Five neutrons in the 0k17/2 shell with pairing and a quadrupole force: bounds on the lowest I = 19/2 level

Five neutrons occupy one j = 17/2 orbit, a finite basis of 18 states. In MeV,
H = −2 n₀ − 0.89 n₂ − 0.65 n₄ − 0.32 n₆ + 0.04 n₈ + 0.35 n₁₀ + 0.5 n₁₂ + 0.37 n₁₄ − 0.21 n₁₆,
where n_J counts the pairs of angular momentum J = 0, 2, …, 16. The pair energies are those of a quadrupole–quadrupole attraction, rounded, with a further 1 MeV of attraction for J = 0. Bound E, the lowest of the 18 levels with total spin I = 19/2.

Bounds are rounded outwards (lower ones down, upper ones up), and the certificate's collected terms down. Gaps and percentages come from the printed numbers.

⟨H⟩ depends only on the mean n_J ≥ 0, so minimizing it under any conditions that every state obeys bounds E from below. There are 5·4/2 = 10 pairs, so E ≥ 10·(−2) = −20. Written as a sum over pairs, I² fixes X = 6 n₂ + 20 n₄ + 42 n₆ + 72 n₈ + 110 n₁₀ + 156 n₁₂ + 210 n₁₄ + 272 n₁₆ at I(I + 1) + 5·3·j(j + 1) = 399/4 + 4845/4 = 1311. These sum rules give −11.38, at n₀ ≈ 5.18 and n₁₆ ≈ 4.82.

The square of the rank-k multipole operator (k = 2, …, 17) can't be negative. Recoupled into pairs, it is G_k = 5 + 2 Σ R_k(J) n_J ≥ 0, with R_k(J) = −18{17/2 17/2 J; 17/2 17/2 k} (a 6j symbol). With v particles unpaired (the seniority), the quasi-spin Casimir gives n₀ = (5 − v)(15 − v)/36. The levels divide into 2 with v = 3 and 16 with v = 5, so n₀ ≤ 2/3.

Of these 17 inequalities the minimum violates nine. Each step imposes the violated one that raises the bound most. Only the closest runners-up are named, and bounds come from the unrounded minima.
1. G₅ ≈ 5 − 2 n₀ − 0.983 n₂ + 0.4206 n₄ + 0.8345 n₆ + 0.0042 n₈ − 0.7209 n₁₀ − 0.0181 n₁₂ + 0.707 n₁₄ − 0.9303 n₁₆ is −9.84 there. Imposing G₅ ≥ 0 gives E ≥ −6.26, at n₀ ≈ 1.286, n₄ ≈ 4.203 and n₁₆ ≈ 4.511. In its place, G₁₇ (which was −5.4) would give −6.39, n₀ ≤ 2/3 would give −6.44 and G₃ (which was −7.4) would give −6.58.
2. Imposing n₀ ≤ 2/3 gives E ≥ −5.67, at n₀ = 2/3, n₂ ≈ 1.06, n₄ ≈ 3.75 and n₁₆ ≈ 4.52. In its place, G₃ (which was −2.5) would give −6.14, G₁₇ (which was −0.31) would give −6.22 and G₁₃ (which was −0.14) would give −6.25.
3. G₃ = 5 − (9044 n₀ + 7091 n₂ + 3241 n₄ − 994 n₆ − 3766 n₈ − 3595 n₁₀ − 329 n₁₂ + 3640 n₁₄ + 1904 n₁₆)/4522 is −2.59 there. Imposing G₃ ≥ 0 gives E ≥ −4.90, at n₀ = 2/3, n₄ ≈ 3.1644, n₆ ≈ 1.8706 and n₁₆ ≈ 4.2983. In its place, G₁₇ (which was −0.29) would give −5.59.
4. G₆ ≈ 5 + 2 n₀ + 0.6347 n₂ − 0.7703 n₄ − 0.4437 n₆ + 0.6201 n₈ + 0.2212 n₁₀ − 0.6705 n₁₂ + 0.518 n₁₄ − 0.7248 n₁₆ is −0.050 there. Imposing G₆ ≥ 0 gives E ≥ −4.89, at n₀ = 2/3, n₂ ≈ 0.0292, n₄ ≈ 3.11, n₆ ≈ 1.90 and n₁₆ ≈ 4.30.
Now all 17 hold, and G₅ is no longer tight. For a certificate, subtract the conditions with rounded multipliers, collect terms, and give all 10 pairs the lowest coefficient:
H ≥ H − 1.01 (2/3 − n₀) − 0.309 G₃ − 0.0304 G₆ − 0.00138 (X − 1311)
≥ −0.5612 − 0.4328 n₀ − 0.4331 n₂ − 0.4328 n₄ − 0.4324 n₆ − 0.3356 n₈ − 0.0542 n₁₀ + 0.2826 n₁₂ + 0.3131 n₁₄ − 0.4333 n₁₆
≥ −0.5612 − 10·0.4333 ≥ −4.90. The unrounded certificate, which isn't printed, proves the stronger −4.89.
Leaving out one group at a time, the linear program falls to −6.44 without the odd-rank G_k, to −5.78 without seniority and to −4.90 without the even-rank G_k.

Trial states in this sector bound E from above. One of greatest G₂, with n_J ≈ 0.30, 0.81, 1.61, 1.43, 1.04, 0.67, 0.15, 0.74, 3.26, gives E ≤ −2.88. The best I = 19/2 vector in 220 determinants (20 ms), with n_J ≈ 0.41, 0.74, 1.52, 1.40, 1.08, 0.68, 0.19, 0.75, 3.23, gives E ≤ −2.93. The best vector's excess of 1.97 MeV over −4.90 comes from the certificate's terms (multiplier times value in the unrounded state), led by 0.7464·0.746 for n₁₄ (28%), 0.309·1.74 for G₃ (27%), 1.01·0.258 for (2/3 − n₀) (13%), 0.3791·0.684 for n₁₀ (13%) and 0.7159·0.187 for n₁₂ (7%). The other 12% is rounding and smaller terms.

For O of the form a†a†a† (T1) or a†a†a (T2), the three-body terms of O†O + OO† ≥ 0 cancel, which leaves 46 matrix conditions on the n_J, of size ≤ 9. Step 4 violates 13, above all T2 at rank 19/2. That one implies 71 n₀ + 138 n₂ − 44 n₄ + 2 n₆ + 65 n₈ + 52 n₁₀ − 19 n₁₂ + 54 n₁₄ − 11 n₁₆ ≥ 0, where step 4 has −129, and this cut alone gives −4.87. With all 46, a minimum (uncertified) has n_J ≈ 0.67, 0.41, 2.06, 1.55, 0.94, 0.08, 0.00, 0.67, 3.62.
conditions | E ≥ | gap | time
sum rules | −11.38 | 246% | <1 ms
linear program | −4.89 | 57% | 2 ms
+ T1 | −4.89 | 57% | 30 ms
+ T2 | −3.99 | 31% | 90 ms
Gaps to the upper bound are shares of the 3.44 MeV of binding below 0.51, the mean energy of all states. So −3.99 ≤ E ≤ −2.93 MeV, with the lower bound from the T2 row, whose own certificate isn't printed.

Nearby spins have these numbers of levels, two lower bounds and upper bound.
I | levels | linear program | + T1, T2 | E ≤
11/2 | 14 | −4.98 | −4.21 | −2.04
13/2 | 16 | −4.97 | −4.16 | −3.17
15/2 | 17 | −4.94 | −4.11 | −3.36
17/2 | 19 | −5.72 | −4.56 | −3.48
19/2 | 18 | −4.89 | −3.99 | −2.93
21/2 | 19 | −4.87 | −3.91 | −2.68
23/2 | 18 | −4.83 | −3.83 | −2.25
25/2 | 19 | −4.80 | −3.73 | −2.10
The ground state lies at or below −3.48. Run on all 32 possible spins, listed or not, the linear program leaves I ≤ 45/2 for it, the least bound among the rest being −3.41 at I = 47/2. Adding T1 and T2 leaves I ≤ 29/2, the least bound among the rest being −3.41 at I = 47/2, where only the linear program was run.